First stop band of a dielectric stack of four layers

An infinite stack of period 1 has thicknesses d = 0.3, 0.5, 0.1 and 0.1 and permittivities ε = 16, 1, 4 and 1. Let ν be the period over the vacuum wavelength, and λ = (2πν)². At normal incidence −(p u′)′ = λ w u, with p = 1 and w = ε. Bound the edges ν₁ and ν₂ of the first gap.

Bounds are rounded outwards (lower ones down, upper ones up). Percentages come from the printed numbers, and those after “at least” are rounded down.

The edges are the two lowest antiperiodic eigenvalues λⱼ = 1/xⱼ, and by Hadamard's theorem the period's transfer matrix has (2 + tr T)/4 = Π(1 − λxⱼ). A layer with r = d/p, m = wd and φ² = λrm multiplies (u, pu′) by [[cos φ, r sin φ/φ], [−λm sin φ/φ, cos φ]]. The running product T is a power series with exact rational coefficients, shown here cut short and rounded:

through layer | r | m | T₁₁ | T₁₂ | T₂₁ | T₂₂
1 | 0.3 | 4.8 | 1 − 0.72λ + 0.0864λ² | 0.3 − 0.072λ | −4.8λ + 1.152λ² | 1 − 0.72λ + 0.0864λ²
2 | 0.5 | 0.5 | 1 − 3.245λ + 0.85500λ² | 0.8 − 0.49033λ | −5.3λ + 2.1328λ² | 1 − 0.995λ + 0.22125λ²
3 | 0.1 | 0.4 | 1 − 3.795λ + 1.1368λ² | 0.9 − 0.6065λ | −5.7λ + 3.5395λ² | 1 − 1.335λ + 0.43949λ²
4 | 0.1 | 0.1 | 1 − 4.37λ + 1.5107λ² | 1 − 0.74467λ | −5.8λ + 3.9477λ² | 1 − 1.43λ + 0.50697λ²

The full, unrounded product has
(2 + tr T)/4 ≈ 1 − 1.45 λ + 0.5044083 λ² − 0.06916219 λ³ + 0.005056094 λ⁴ − 0.0002291154 λ⁵ + …

The xⱼ are the Green's operator's eigenvalues, all positive, and Newton's identities give its traces sₙ = Σ xⱼⁿ:
s₁ = Σr Σm/4 = 1×5.8/4 = 1.45
s₂ ≈ 1.45 s₁ − 0.5044083 × 2 ≈ 1.093683
s₃ ≈ 1.45 s₂ − 0.5044083 s₁ + 0.06916219 × 3 ≈ 1.061935
s₄ ≈ 1.45 s₃ − 0.5044083 s₂ + 0.06916219 s₁ − 0.005056094 × 4 ≈ 1.068204
s₅ ≈ 1.45 s₄ − 0.5044083 s₃ + 0.06916219 s₂ − 0.005056094 s₁ + 0.0002291154 × 5 ≈ 1.082703

Since x₁ ≤ s₁, ν₁ ≥ 0.132 (Lyapunov, Krein). The ratio sₙ/sₙ₋₁ bounds x₁ from below, being a weighted mean of the xⱼ. Likewise the roots of (s₃ − xs₂)(s₅ − xs₄) = (s₄ − xs₃)² are Ritz values, and bound x₁ and x₂ from below. From these s₂ to s₅, x² − 1.22677x + 0.214451 ≈ 0, so x₁ ≥ 1.0156 and x₂ ≥ 0.211. Each leaves less of s₅ for the other: x₁⁵ + x₂⁵ ≤ s₅, with x₂ ≤ x₁, gives x₁ ≤ 1.0160 and x₂ ≤ 0.295. The exact traces confirm all four. Without rounding, in terms of ν = 1/(2π√x), and ending at other traces, against a true gap of about 0.16913 (uncertified, from the roots of 2 + tr T):

last trace | ν₁ | ν₂ | share of the gap proved
1 | ≥ 0.132 | ≥ 0.186 | none
2 | [0.155, 0.184] | ≥ 0.186 | 1.18%
3 | [0.1575, 0.1616] | ≥ 0.219 | 33.9%
4 | [0.15785, 0.15832] | [0.252, 0.466] | 55.4%
5 | [0.157901, 0.157928] | [0.293, 0.347] | 79.9%
6 | [0.1579059, 0.1579072] | [0.316, 0.331] | 93.5%
7 | [0.1579061, 0.1579063] | [0.3244, 0.3279] | 98.4%
8 | [0.1579061, 0.1579062] | [0.32643, 0.32721] | 99.6%
9 | [0.1579061, 0.1579062] | [0.32689, 0.32708] | 99.9%

Nine traces take 33 ms and forbid 0.1579062 < ν < 0.32689, a band 70% as wide as its central frequency. By their upper bounds, the two edges supply at least 70% and 16% of s₁, and 98% and 1.2% of s₃. The travel time is Σ√(rm) ≈ 1.20 + 0.500 + 0.200 + 0.100, so Bragg's condition gives ν ≈ 0.250, inside the gap.